A lower bound on the ²P° energy of Cs⁵⁰⁺ from three moments of the distance between electrons

In Cs⁵⁰⁺, N = 5 electrons move around a fixed nucleus of charge Z = 55. In atomic units their nonrelativistic Hamiltonian is H = Σ h_i + Σ 1/r_ij, with h = −½∇² − Z/r and the second sum over the 10 pairs. We bound E, the lowest energy with total spin S = 1/2, orbital angular momentum L = 1 and odd parity, in the continuum and not just in a basis set. H conserves those and the z components of S and L, so we fix them all. States and levels of H always mean those of this sector. Working is shown rounded, but the final bounds have been verified in interval arithmetic from the exact integrals. Bounds on E are rounded outwards, and the windows between them come from the printed numbers. Some other working uses unrounded values, so its last digits may not match, and a number printed as zero may only be small.

Shells and pairs
The levels of h are −Z²/2n², which is −1512.5 for the K shell (1s) and −378.125 for the L shell (2s and 2p). Call everything orthogonal to them external, or X. There h ≥ −Z²/18 = −168.1. The lowest occupation of the shells is K²L³, with a one-electron energy of −(11/8)Z² = −4159.375. It has two ²P° terms, from the configurations A = 1s² 2s² 2p and B = 1s² 2p³.

The mean of any function of r₁₂ in a pair state is a combination of the direct and exchange radial integrals F^k and G^k of its k-th Legendre component. For Z = 1 these are:
integral | r₁₂ | 1/r₁₂ | 1/r₁₂²
F⁰(1s,1s) | 35/16 | 5/8 | 2/3
F⁰(1s,2s) | 1007/162 | 17/81 | 0.09007
G⁰(1s,2s) | −896/19683 | 16/729 | 512/10935
F⁰(1s,2p) | 2549/486 | 59/243 | 0.08833
G¹(1s,2p) | −896/2187 | 112/2187 | 256/3645
F⁰(2s,2s) | 2167/256 | 77/512 | 4/105
F⁰(2s,2p) | 2001/256 | 83/512 | 17/420
G¹(2s,2p) | −837/256 | 45/512 | 3/56
F⁰(2p,2p) | 1815/256 | 93/512 | 11/210
F²(2p,2p) | −165/256 | 45/512 | 2/21

They scale as 1/Z, Z and Z². Here are the pair states at Z = 55, with the mean number of pairs that the ²P° terms have in each.
pair | number in A | number in B | integrals | ⟨r₁₂⟩ | ⟨1/r₁₂⟩ | ⟨1/r₁₂²⟩
1s² ¹S | 1 | 1 | F⁰ | 0.03977 | 34.38 | 2017
1s2s ¹S | 1 | 0 | F⁰ + G⁰ | 0.1122 | 12.75 | 414.1
1s2s ³S | 3 | 0 | F⁰ − G⁰ | 0.1138 | 10.34 | 130.8
1s2p ¹P° | 1/2 | 3/2 | F⁰ + (1/3)G¹ | 0.09288 | 14.29 | 338.0
1s2p ³P° | 3/2 | 9/2 | F⁰ − (1/3)G¹ | 0.09784 | 12.42 | 196.4
2s² ¹S | 1 | 0 | F⁰ | 0.1539 | 8.271 | 115.2
2s2p ¹P° | 1/2 | 0 | F⁰ + (1/3)G¹ | 0.1223 | 10.53 | 176.5
2s2p ³P° | 3/2 | 0 | F⁰ − (1/3)G¹ | 0.1619 | 7.305 | 68.42
2p² ¹S | 0 | 2/3 | F⁰ + (2/5)F² | 0.1242 | 11.92 | 273.7
2p² ³P | 0 | 3/2 | F⁰ − (1/5)F² | 0.1313 | 9.023 | 100.8
2p² ¹D | 0 | 5/6 | F⁰ + (1/25)F² | 0.1284 | 10.18 | 170.0
The pairs 2s² ¹S and 2p² ¹S have the same symmetry. The element between them, −G¹(2s,2p)/√3, is 0.03432 for r₁₂, −2.791 for 1/r₁₂ and −93.56 for 1/r₁₂². That is all that connects A and B, with a factor √6/3.

The upper bound
Summed over the pairs, the repulsion is 34.38 + 12.75 + 3·10.34 + (1/2)·14.29 + (3/2)·12.42 + 8.271 + (1/2)·10.53 + (3/2)·7.305 = 128.4 in A, likewise 141.7 in B, and −2.3 between them. The lower eigenvalue of that matrix is 128.0, so the hydrogenic state has the energy −4031.4. With Z − q in place of Z in its orbitals, it has −(11/8)(Z² − q²) + 2.328(Z − q). That is least at q = 0.846, and gives E ≤ −4032.3. Hydrogenic orbitals with the separate charges 54.7 for 1s, 53.6 for 2s and 52.8 for 2p, made orthogonal in order of n, give E ≤ −4032.5 from A alone.

A first lower bound
Bazley's inequality says that 1/r₁₂ ≥ Π(Π r₁₂ Π)⁻¹Π for any projector Π on pair states. For each pair we may choose Π according to where the other electrons are, since that commutes with everything that acts on the pair. Take Π to project on the KK, KL or LL pair states, whichever makes the number of K electrons 2. The resulting Hamiltonian conserves the occupation of the shells. With two K electrons, each pair within the K and L shells keeps a repulsion of 1/⟨r₁₂⟩. The exception is 2s² ¹S with 2p² ¹S, whose 2 × 2 matrix has to be inverted. That gives them 6.924 and 8.579, with −1.913 between them. All other pairs keep nothing.

In K²L³ the repulsion kept is 25.14 + 8.913 + 3·8.784 + (1/2)·10.77 + (3/2)·10.22 + 6.924 + (1/2)·8.177 + (3/2)·6.175 = 101.4 in A, likewise 110.9 in B, and −1.6 between them. The lower eigenvalue of that matrix is 101.1, which gives an energy of −4058.2. In K²L²X, the K and L electrons must have spin 0 or 1. Of such terms, 1s² 2s² with 1s² 2p² ¹S keeps the least repulsion, 25.14 + 8.913 + 3·8.784 + 6.924 = 67.3 in 1s² 2s², likewise 75.1 in 1s² 2p², and −1.9 between them. The lower eigenvalue of that matrix is 66.9. In the same way, each other occupation that occurs in the sector has a floor under its energy.
occupation | one-electron energy ≥ | lowest term | repulsion kept | floor
K²L²X | −3949.3 | 1s² 2s² with 1s² 2p² ¹S | 66.9 | −3882.4
K²LX² | −3739.2 | 1s² 2s ²S | 42.8 | −3696.5
KL⁴ | −3025.0 | – | 0 | −3025.0
KL³X | −2814.9 | – | 0 | −2814.9
KL²X² | −2604.9 | – | 0 | −2604.9
L⁵ | −1890.6 | – | 0 | −1890.6
L⁴X | −1680.6 | – | 0 | −1680.6
L³X² | −1470.5 | – | 0 | −1470.5
Of the remaining occupations that symmetry doesn't rule out, K²X³ has the lowest floor, −3504.0.
Every floor is higher, so E ≥ −4058.3.

Spending the spare energy
The other occupations have energy to spare, and we can trade it for more repulsion in the lowest one. Write V = 1/r₁₂, W = Π(Π r₁₂ Π)⁻¹Π and Q = 1 − Π. Bazley's inequality loses Δ = ΠVΠ − W. For any operator Y, expanding (1 − r₁₂Y)†V(1 − r₁₂Y) ≥ 0 gives V ≥ Y + Y† − Y†r₁₂Y. With Y = (1 − τ)W + τVΠ, that is V ≥ ΠVΠ − (1 − τ)²Δ + τ(QVΠ + ΠVQ). The last term takes the pair out of Π, and we remove it by completing a square with any κ > 0:
V ≥ ΠVΠ − (1 − τ)²Δ − τ²σ²/κ − κQ, where σ² = ΠV²Π − (ΠVΠ)².
The best τ is Δκ/(Δκ + σ²), which recovers τΔ. In return, a pair that is outside Π now attracts with strength κ. We use this only where the other electrons' shells are those of K²L³ less a pair in Π, with its own κ and τ for KK, KL and LL pairs, and keep Bazley's inequality elsewhere.

For example, 1s2s ³S has Δ = 10.34 − 1/0.1138 = 1.55 and σ² = 130.8 − 10.34² = 24.0. For small κ a class of pairs recovers about κΔ²/σ². Summed over the pairs:
pairs | Δ | σ² | Δ²/σ² in A
KK | 9.23 | 835 | 0.10
KL | 13.5 in A, 15.2 in B | 454 in A, 391 in B | 0.40
LL | 4.22 in A, 6.33 in B, −0.717 between | 94.4 in A, 167 in B, −30.4 between | 0.19

Each other occupation pays for every pair whose removal leaves the same shells as removing a pair from K²L³. Its spare energy, the height of its floor above −4058.2, has to cover both that payment and the gain in the bound.
occupation | spare energy | payment
K²L²X | 175.8 | 2κ_KL + 2κ_LL
K²LX² | 361.8 | κ_LL
KL⁴ | 1033 | 4κ_KK + 6κ_KL
KL³X | 1243 | κ_KK + 3κ_KL
KL²X² | 1453 | κ_KL
L⁵ | 2168 | 10κ_KK
L⁴X | 2378 | 4κ_KK
L³X² | 2588 | κ_KK

The occupation with the least to spare for each payment is K²L²X. A unit of its spare energy buys at first 0.40/2 = 0.20 from KL pairs or 0.19/2 = 0.094 from LL pairs. It pays nothing for KK pairs, so only the other occupations limit κ_KK. We optimize the prices in several forms, to two digits, and note which occupation has the least left over.
form | κ_KK | κ_KL | κ_LL | least left over | gain
all equal | 40 | 40 | 40 | K²L²X | 12.9
only KK pairs | 210 | 0 | 0 | L⁵ | 6.5
only KK and KL pairs | 130 | 80 | 0 | K²L²X | 15.0
only KK and LL pairs | 210 | 0 | 83 | K²L²X | 9.7
all free | 170 | 55 | 24 | K²L²X | 16.6

The proof
KK pairs: σ²/κ is 835/170 = 4.91, so take τ = 0.65 ≈ 9.23/(9.23 + 4.91). The loss is 0.35²·9.23 + 0.65²·4.91 = 3.21.
KL pairs: σ²/κ is 454/55 = 8.25, so take τ = 0.62 ≈ 13.5/(13.5 + 8.25). The loss is 0.38²·13.5 + 0.62²·8.25 = 5.13 in A, 4.92 in B.
LL pairs: σ²/κ is 94.4/24 = 3.94, so take τ = 0.52 ≈ 4.22/(4.22 + 3.94). The loss is 0.48²·4.22 + 0.52²·3.94 = 2.04 in A, 3.34 in B, −0.507 between.
So K²L³ keeps a repulsion of 118.0 in A, 130.2 in B and −1.8 between them, with the lower eigenvalue 117.8, for an energy of −4041.6. After paying, the lowest other floors are −3882.4 − 2·55 − 2·24 = −4040.4 for K²L²X, −3025.0 − 4·170 − 6·55 = −4035.0 for KL⁴ and −3696.5 − 24 = −3720.5 for K²LX².

Result
−4041.7 ≤ E ≤ −4032.5. The window of 9.2 is 7.2% of the hydrogenic state's repulsion, where Bazley's inequality alone left 25.8.